Stability against breakup of charges (−2, −3, +4, +1) of masses (3, 1.5, 1, 1)

Four point charges move in continuous three-dimensional space, with H = Σ pᵢ²/2mᵢ + Σᵢ<ⱼ qᵢqⱼ/rᵢⱼ and ħ = 1. Particles 1 to 4 have charges −2, −3, +4, +1 and masses 3, 1.5, 1, 1. E is the bottom of the spectrum, at zero total momentum. Labels such as 13 name groups of particles. Is there a bound state, and by how much?

All bounds are rounded outwards (lower ones down, upper ones up). Percentages come from the printed numbers and, except the first trial function's, are rounded down.

By the HVZ theorem the continuum starts at the lowest breakup into two fragments. A trial energy proves binding only against lower bounds on those. A fragment with no attraction counts as 0, and a pair with attraction −g/r and ν = 1/mᵢ + 1/mⱼ has −g²/(2ν). Triples are bounded below by a verified local energy (Barta) or by their pairs. Upper bounds come from Gaussians or from their own breakups. Rounded outwards:
13: g = 8, ν = 4/3, energy −24
14: g = 2, ν = 4/3, energy −1.5
23: g = 12, ν = 5/3, energy −43.2
24: g = 3, ν = 5/3, energy −2.7
123: [−48.045, −47.946], at least 10% below its pair 23
124: [−2.706, −2.700], not shown to be below its pair 24
134: [−24.043, −24.000], not shown to be below its pair 13
234: [−43.265, −43.200], not shown to be below its pair 23

The breakups are:
fragments | their charges | energy
123 + 4 | −1, +1 | [−48.045, −47.946]
14 + 23 | −1, +1 | −44.7
234 + 1 | +2, −2 | [−43.265, −43.200]
13 + 24 | +2, −2 | −26.7
134 + 2 | +3, −3 | [−24.043, −24.000]
124 + 3 | −4, +4 | [−2.706, −2.700]
12 + 34 | −5, +5 | 0
The lowest is 123 + 4. If the lowest breakup has oppositely charged fragments, their 1/r tail binds them. Here every breakup is of that type. So the system is bound whatever a trial function gives.

A first trial function is exp(−Σ aᵢⱼrᵢⱼ²), with a₁₃ = 0.92, a₁₄ = 0.28, a₂₃ = 14, a₂₄ = 0.11 and the rest zero. Its kinetic energy is (3/2)Σaν ≈ (3/2)(0.92 × 4/3 + 0.28 × 4/3 + 14 × 5/3 + 0.11 × 5/3) ≈ 37.7. Each ⟨1/r⟩ is √(8/(πΩ)), where Ω is the pair's resistance in a network of conductances aᵢⱼ: Ω₁₂ = 1.061, Ω₁₃ = 1.001, Ω₁₄ = 2.649, Ω₂₃ = 0.07106, Ω₂₄ = 3.111, Ω₃₄ = 3.088. The potential energy is 6 × 1.549 − 8 × 1.595 − 2 × 0.9805 − 12 × 5.986 − 3 × 0.9047 + 4 × 0.9081 ≈ −76.3. The total, about −38.6, is 20% short of −48.045.

Sums of such Gaussians, with every aᵢⱼ locally optimized as a random search adds terms, under a growing cap on their widths, give in ball arithmetic the upper bounds U. Margins are relative, and rounded down.
Gaussians | U | margin below −48.045 | below −47.946 (no proof) | seconds
1 | −39.2 | −18.5% | −18.3% | 0.02
3 | −46.0 | −4.26% | −4.06% | 0.05
8 | −48.0 | −0.0937% | 0.112% | 0.2
20 | −48.307 | 0.545% | 0.752% | 0.6
60 | −48.399 | 0.736% | 0.944% | 1.6
200 | −48.410 | 0.759% | 0.967% | 7.7

U first passes −48.045 with 20 Gaussians. The system is bound, by at least 0.365. A separate splitting of H into triples gives E ≥ −49.02, so the binding energy is at most 1.08.

In the last trial state (⟨1/r⟩ is rounded so as to raise the energy, and ⟨r⟩ is uncertified):
pairs | qᵢqⱼ | ⟨1/r⟩ | ⟨r⟩ | ⟨r⟩ of the pair alone
12 | +6 | 3.0910 | 0.427 | –
13 | −8 | 4.1976 | 0.380 | 0.250
14 | −2 | 0.92949 | 1.64 | 1.00
23 | −12 | 6.7297 | 0.228 | 0.208
24 | −3 | 0.88438 | 1.67 | 0.833
34 | +4 | 0.87093 | 1.67 | –